The ground-state spin of Fe₆ as a ring of 5 with one edge capped

All 6 sites are Fe³⁺ (s = 5/2). H = Σ J Sᵢ·Sⱼ over 7 bonds (model values, cm⁻¹):
J = 30 on 1–2, 1–5, 1–6, 2–3, 2–6, 3–4, 4–5
Without diagonalizing, which total spin from 0 to 15 has the least energy E(S)? M is the total Sᶻ.

Bounds are rounded outwards (lower ones down, upper ones up). Differences and the percentage come from the printed bounds.

Lieb–Mattis fails on the loop 1–2–6–1, with its 3 antiferromagnetic bonds. A best collinear state turns 3, 5, 6 down and frustrates 1–2, for an energy −1312.5 + 2×187.5 = −937.5 and |M| = 0.

S(A) sums the spins on the sites A, and a ⊗ b → c gives the sizes of two spins and of their sum. In a coupled state Sᵢ acts as gᵢS(A) (projection theorem), with g = 1 at first. Joining A to B adds the energy K times the product S(A)·S(B), where K = Σ J gᵢgⱼ over the bonds between them:
  Align S(2,4) to 5: g = 1/2.
  Align S(5,6) to 5: g = 1/2.
  S(2,4) with S₃, 5 ⊗ 5/2 → 5/2: product (8.75 − 30 − 8.75)/2 = −15, K = 2×30×(1/2) = 30, energy −450; g scales by (30 − 15)/8.75 = 12/7 and −5/7.
  S₁ with S(2,3,4), 5/2 ⊗ 5/2 → 5: product (30 − 8.75 − 8.75)/2 = 6.25, K = 30×(6/7) = 180/7, energy 1125/7; g scales by 1/2 and 1/2.
  S(1,2,3,4) with S(5,6), 5 ⊗ 5 → 0: product (0 − 30 − 30)/2 = −30, K = 2×30×(1/2)×(1/2) + 2×30×(3/7)×(1/2) = 195/7, energy −5850/7.
So min E ≤ −450 + 1125/7 − 5850/7 = −1125, with S = 0. A matrix-product state certifies E(1) ≤ −1156.2. Any sector with a lower bound above that is out.

Split H − 115M into solvable pieces, whose minima add up to a lower bound. M′ is a piece's own M:
  30 S₁·S₅ − 40M′ is least at 5/2 ⊗ 5/2 → 1: 30×(−7.75) − 40×1 = −272.5; likewise S₂·S₃
  20 S₃·S₄ − 40M′ is least at 5/2 ⊗ 5/2 → 1: 20×(−7.75) − 40×1 = −195; likewise S₄·S₅
  10 S₄·S(3,5) − 35M′ is least at 5/2 ⊗ 5 → 5/2: 10×(−15) − 35×(5/2) = −237.5
  15 S(1,2,6)² − 75M′ is least at spin 3/2: 15×3.75 − 75×(3/2) = −56.25
Bonds in several pieces get their full J: 20 + 10 = 30 on 3–4 (and bonds equivalent by symmetry). The pieces' fields total 75 + 40 = 115 on 1, 2; 2×40 + 35 = 115 on 3, 4, 5; 75 on 6. The field missing on single spins costs at most 40×(5/2) = 100. Subtract the squares' s(s+1) terms, 393.75. The sum is −2×272.5 − 2×195 − 237.5 − 56.25 − 100 − 393.75 = −1722.5, so at M = S, E(S) ≥ −1722.5 + 115S. That reaches −1156.2 at S ≈ 4.92, and excludes S ≥ 5.

A moment bound minimizes ⟨H⟩ requiring only ⟨O†O⟩ ≥ 0 for spin polynomials O of a given degree (at degree 3, scalars and vectors on connected sites), and that S² acts as S(S+1) in the moments used. Optimality adds two facts about a sector's lowest state: ⟨[H, Sᵢ·Sⱼ×Sₖ]⟩ = 0, and ⟨[O, [H, O]]⟩ ≥ 0 for O = Σ c Sᵢ·Sⱼ. Certified bounds on E(S) (costs are for S = 1), with a dash where one wasn't run:
S | multiplets | degree 1 (9 moments, <0.1 s) ≥ | degree 2 (75, <0.1 s) ≥ | + optimality (75, <0.1 s) ≥ | + degree 3 (247, 0.2 s) ≥ | trial ≤
0 | 111 | −1312.6 | −1161.3 | −1159.4 | −1155.8 | −1155.6
1 | 315 | −1339.8 | −1162.8 | −1161.4 | −1156.8 | −1156.2
2 | 475 | −1302.9 | −1126.9 | −1125.1 | −1119.7 | −1115.1
3 | 575 | −1244.4 | −1069.1 | – | – | –
4 | 609 | −1166.2 | −991.4 | – | – | –
The spins not listed are already excluded.

Degree 1 removes none; degree 2 removes S = 2, 3 and 4; optimality removes none; degree 3 removes S = 0. E(1) is enclosed to 0.6 cm⁻¹ (0.052% of 1156.2). So the ground state has S = 1, and not the collinear 0. The lowest level of another spin lies between −1155.8 + 1156.2 = 0.4 and −1155.6 + 1156.8 = 1.2 cm⁻¹ higher.

Uncertified mean ⟨Sᶻᵢ⟩ at M = S = 1 in the last relaxation (trial state in brackets): −0.89 (−0.89) on {1,2}, 1.25 (1.26) on {3,5}, −1.19 (−1.20) on {4}, 1.47 (1.48) on {6}. Over all sites they add up to M, apart from rounding.